Critical couplings of the well sech(r)/r in four dimensions, from Birman–Schwinger traces

In the continuum in four dimensions, H = −∇² − g v(r) (ħ = 1, mass ½), with v(r) = sech(r)/r. Bound states with ℓ = 0 appear at couplings g₁ < g₂ < …. Bound the first two from the sums Tₙ = Σⱼ gⱼ⁻ⁿ, then repeat for ℓ = 1 and for ℓ = 2.

Bounds are rounded outwards (lower ones down, upper ones up). Percentages come from the printed numbers.

At zero energy the radial function is f, with f″ + 3f′/r = −g v f and f(0) = 1. It decays when the Jost function D(g) = f(∞) vanishes. Expanding f = Σ(−g)ⁿfₙ gives f₀ = 1 and fₙ₊₁(r) = ∫₀^r s v(s) [1 − (s/r)²] fₙ(s) ds/2, and these nested integrals were enclosed with piecewise Taylor polynomials in 0.4 s. With D = Σ(−g)ⁿdₙ:

d₁ = ∫ r v dr/2 ≈ 0.7853982
d₂ ≈ 0.2313076, d₃ ≈ 0.03626965, d₄ ≈ 0.003547215, d₅ ≈ 0.0002374157, d₆ ≈ 0.00001156549

Decimals are shown rounded, and later steps use unrounded values. D is the determinant Π(1 − g/gⱼ) of a positive kernel, so T₁ = d₁, T₂ = d₁T₁ − 2d₂, and so on by Newton's identities:

T₂ ≈ 0.6168503 − 0.4626152 ≈ 0.1542351
T₃ ≈ 0.12113597 − 0.18166855 + 0.10880895 ≈ 0.04827637
T₄ ≈ 0.03791617 − 0.03567575 + 0.02848612 − 0.01418886 ≈ 0.01653768
T₅ ≈ 0.005817127, T₆ ≈ 0.002064405

Positivity means Tₙ^(−1/n) < g₁ < Tₙ₋₁/Tₙ. By Bonferroni's inequalities, the first zero of D cut off at order n is a lower bound for odd n and an upper one for even n. A validated node count gives 2.80379 < g₁ < 2.80380, and brackets give each printed bound's relative error, from the middle of that interval.

n | Tₙ^(−1/n) | Tₙ₋₁/Tₙ | zero at order n
1 | 1.27 (55%) | none | 1.27 (55%)
2 | 2.54 (9.4%) | 5.10 (82%) | none
3 | 2.746 (2.1%) | 3.20 (14%) | 2.21 (21%)
4 | 2.788 (0.56%) | 2.92 (4.1%) | none
5 | 2.7993 (0.16%) | 2.843 (1.4%) | 2.756 (1.7%)
6 | 2.8024 (0.050%) | 2.818 (0.51%) | 2.8097 (0.21%)

Four traces also define a 2×2 Ritz problem, (T₁ − gT₂)(T₃ − gT₄) = (T₂ − gT₃)², or g² − 25.18486g + 64.19273 = 0. Its roots G₁ ≈ 2.8777 and G₂ ≈ 22.307 give g₁ ≤ 2.878, 1.6 times closer than T₃/T₄, and g₂ ≤ 22.4. Taking G₂⁻⁴ ≈ 4.04×10⁻⁶ out of T₄ raises that trace's bound from 2.78856 to g₁ ≥ 2.78873, which removes 1.1% of its error. Taking G₁⁻² ≈ 0.12076 out of T₂ gives g₂ ≥ 5.46, which is 27% below the node count's g₂ ≈ 7.4362.

For ℓ = 1, the kernel is [1 − (s/r)⁴]/4:
d₁ = ∫ r v dr/4 ≈ 0.3926991
d₂ ≈ 0.06666129, d₃ ≈ 0.006628603, d₄ ≈ 0.0004401963
T₂ ≈ 0.15421257 − 0.13332258 ≈ 0.02088999
T₃ ≈ 0.008203481 − 0.026177827 + 0.019885810 ≈ 0.001911464
T₄ ≈ 0.0007506300 − 0.0013925538 + 0.0026030464 − 0.0017607852 ≈ 0.0002003374
Then g² − 72.91167g + 591.3925 = 0, so 8.40 ≤ g₁ ≤ 9.30 and, from T₃, 11.4 ≤ g₂ ≤ 63.7.

For ℓ = 2, the kernel is [1 − (s/r)⁶]/6:
d₁ = ∫ r v dr/6 ≈ 0.2617994
d₂ ≈ 0.03111479, d₃ ≈ 0.002253875, d₄ ≈ 0.0001126419
T₂ ≈ 0.0685389195 − 0.0622295748 ≈ 0.006309345
T₃ ≈ 0.0016517826 − 0.0081458323 + 0.0067616248 ≈ 0.0002675751
T₄ ≈ 0.000070051002 − 0.000196313919 + 0.000590063080 − 0.000450567657 ≈ 0.00001323251
Then g² − 149.3473g + 2543.153 = 0, so 16.58 ≤ g₁ ≤ 19.7 and, from T₄, 19.8 ≤ g₂ ≤ 130.

In these two cases node counts give g₁ ≈ 8.6195 and 17.448, and g₂ ≈ 15.841 and 27.241, so g₂/g₁ goes from 2.65 to 1.84 and 1.56. Bargmann's 1/T₁ now falls short of g₁ by 70% and 78%, and T₂^(−1/2) by 20% and 28%. These intervals don't order the second ℓ = 0 level and the first ℓ = 2 level, which the node count puts at g ≈ 7.4362 and 17.448.